An electron in a fourfold-symmetric island with 10 facets

In nm, the crystal is cut out by z ≥ 0, z ≤ 3, x + z ≤ 4 and x + y + z ≤ 6, with their images under x → −x, y → −y and x ↔ y. Bound the lowest eigenvalue λ of the continuum −∇² with hard walls, and the confinement energy 38.1λ/m meV for an effective mass of m = 0.25 electron masses.

Bounds are rounded outwards (lower ones down, upper ones up). Gaps, percentages and energies in meV come from the printed bounds.

facet | copies | corners | area | distance from (0, 0, 3/2) | copies×area/distance
z = 0 | 1 | (−4, −2, 0), (−2, −4, 0), (2, −4, 0), (4, −2, 0), (4, 2, 0), (2, 4, 0), (−2, 4, 0), (−4, 2, 0) | 56 | 3/2 | 112/3
z = 3 | 1 | (−1, −1, 3), (1, −1, 3), (1, 1, 3), (−1, 1, 3) | 4 | 3/2 | 8/3
x + z = 4 | 4 | (4, −2, 0), (4, 2, 0), (2, 2, 2), (1, 1, 3), (1, −1, 3), (2, −2, 2) | 11√2 | 5√2/4 | 176/5
x + y + z = 6 | 4 | (4, 2, 0), (2, 4, 0), (2, 2, 2) | 2√3 | 3√3/2 | 16/3

The volume is 28 + 2 + 110/3 + 12 = 236/3, and a ball of that volume has a lower level (Faber–Krahn), so λ ≥ 1.396. A trial state that is constant on scaled copies of the surface gives λ ≤ π²Σ(area/distance)/(3×volume) ≈ π²×80.533/(3×78.667), at most 3.368.

The section at height z has the area S = 56 − 24z + 2z² for 0 ≤ z ≤ 2 and 64 − 32z + 4z² for 2 ≤ z ≤ 3. By Faber–Krahn in the plane it costs at least V = (2.4048255…)²π/S, so the lowest level of −f″ + Vf is a lower bound. With each slab's least V, integrate −f″ + Vf = 1.85f downwards from f(3) = 0:

down to z | largest S | V ≥ | −f′/f
2.8 | 5.760 | 3.15 | 5.09
2.6 | 7.840 | 2.31 | 2.57
2.4 | 10.24 | 1.77 | 1.69
2.2 | 12.96 | 1.40 | 1.19
2 | 16.00 | 1.13 | 0.844
1.8 | 19.28 | 0.942 | 0.564
1.6 | 22.72 | 0.799 | 0.315
1.4 | 26.32 | 0.690 | 0.074
1.2 | 30.08 | 0.604 | −0.177
1 | 34.00 | 0.534 | −0.461
0.8 | 38.08 | 0.477 | −0.818
0.6 | 42.32 | 0.429 | −1.33
0.4 | 46.72 | 0.388 | −2.23
0.2 | 51.28 | 0.354 | −4.66
0 | 56.00 | 0.324 | −102

With no node, λ ≥ 1.85. Among states even under x → −x and y → −y, Liu's Crouzeix–Raviart bound (9776 faces) puts the first two levels above 1.96 and 3.88. Given the second, Lehmann–Goerisch turns each Ritz upper bound into a lower one, here with polynomials on 56 tetrahedra:

degree | functions | lower | upper | gap/upper | time
2 | 67 | 2.10 | 2.27 | 7.5% | 10 ms
3 | 233 | 2.1856 | 2.1916 | 0.27% | 30 ms
4 | 562 | 2.1885 | 2.1896 | 0.050% | 60 ms
6 | 1933 | 2.18907 | 2.18922 | 0.0069% | 0.4 s

With 2.18907 ≤ λ ≤ 2.18922, the energy is 333.614 to 333.638 meV, of which Faber–Krahn proves 64% and the slices 85%. The lowest level that is odd under x → −x lies in [3.5341, 3.5373], by the same method, so it is 204.95 to 205.48 meV higher.